Anisotropic chiral Rabi model: lowest level of a sector

A doublet (σz = ±1, σ₊ = σ₋† = |↑⟩⟨↓|) couples to untruncated oscillators a and b. In units of a's quantum,
H = a†a + b†b + 0.2(aσ₊ + a†σ₋) + (b†σ₊ + bσ₋).
Enclose the lowest energy E among the states that H connects to |0,0,↓⟩ (no quanta in a, none in b).

Bounds, which may include a small safety margin, are rounded outwards (lower ones down, upper ones up). Gaps, misses and percentage errors come from the printed numbers.

aσ₊ annihilates |0,0,↓⟩, and b†σ₊ and a†σ₋ alternately generate |0,0,↓⟩, |0,1,↑⟩, |1,1,↓⟩, |1,2,↑⟩, |2,2,↓⟩, …. In this chain d(n) = ⟨n|H|n⟩ and β(n) = ⟨n−1|H|n⟩², counting sites from 0.
|j,j,↓⟩: d(2j) = j + j = 2j, β(2j) = 0.04j.
|j,j+1,↑⟩: d(2j+1) = j + (j+1) = 2j + 1, β(2j+1) = j+1.
Thus d = 0, 1, 2, 3, 4, 5, 6, 7, … and β = 0, 1, 0.04, 2, 0.08, 3, 0.12, 4, ….

For any weight q > 0, a link can lower the energy by at most qψ(n)² + (β/q)ψ(n−1)², by a completed square. So H ≥ diag R, with R(n) = d(n) − q(n) − β(n+1)/q(n+1) and q(0) = 0. The weights q(2j) = 1.6j and q(2j+1) = 1.6(j+1) give
R(2j) = 2j − 1.6j − 0.625 = 0.4j − 0.625,
R(2j+1) = 2j + 1 − 1.6(j+1) − 0.025 = 0.4j − 0.625.
So R = −0.625, −0.625, −0.225, −0.225, 0.175, … and E ≥ R(0) = −0.625.

Now keep sites 0 to 3 exact. Beyond site 3, R(n) ≥ R(4) = 0.175 ≥ x = −0.625, so there the pivots of H − x, eliminated inwards by p(n) = d(n) − x − β(n+1)/p(n+1), are at least q(n). From q(4) = 3.2, rounding down:
p(3): 3.625 − 0.08/3.2 → 3.6
p(2): 2.625 − 2/3.6 → 2.069
p(1): 1.625 − 0.04/2.069 → 1.605
p(0): 0.625 − 1/1.605 → 0.001
All are positive, so E ≥ −0.625. The state ψ = (50, −31, 3, −1) has Σψ² = 3471 and Σdψ² = 961 + 18 + 3 = 982, and the links subtract 2(1550√1 + 93√0.04 + 3√2) ≥ 3145.6, so ⟨H⟩ ≤ (982 − 3145.6)/3471 ≤ −0.623.

The coupling lowers the level by S = d(0) − E ≈ 0.623. Each row is a separate certificate, whose pivots keep more digits than the worked ones.
last site kept | lower (pivots) | upper (chain cut there) | gap/S | time
1 | −0.6251 | −0.6180 | 0.011 | 3 ms
2 | −0.6237 | −0.6222 | 0.0024 | 2 ms
3 | −0.6234147 | −0.6234046 | 1.6e-5 | 2 ms
4 | −0.6234127 | −0.6234115 | 1.9e-6 | 3 ms
5 | −0.6234125027 | −0.6234124980 | 7.5e-9 | 3 ms

The bound −0.625 misses by 0.25% of S, of which 76% is ⟨R⟩ − R(0) and 24% the dropped squares. Uncertified, ⟨a†a⟩ ≈ 0.00301, ⟨b†b⟩ ≈ 0.282 and ⟨σz⟩ ≈ −0.441.

Second-order perturbation theory about site 0 gives 0 − 1/1 ≈ −1.000, which is too low by 60% of S. Fourth order adds (1/1²)(1/1 − 0.04/2) ≈ 0.980, and the sum, −0.020, is too high by 97% of S.

With the couplings scaled by λ, new round weights, and the miss and S taken from each row's upper bound:
λ | bound from the least R | E | its miss/S
0.25 | −0.06250 | [−0.05909, −0.05908] | 5.8%
0.5 | −0.2500 | [−0.2079, −0.2078] | 20%
1.5 | −1.1250 | [−1.0968, −1.0967] | 2.6%
2 | −2.000 | [−1.596, −1.595] | 25%
3 | −4.50 | [−2.66, −2.65] | 70%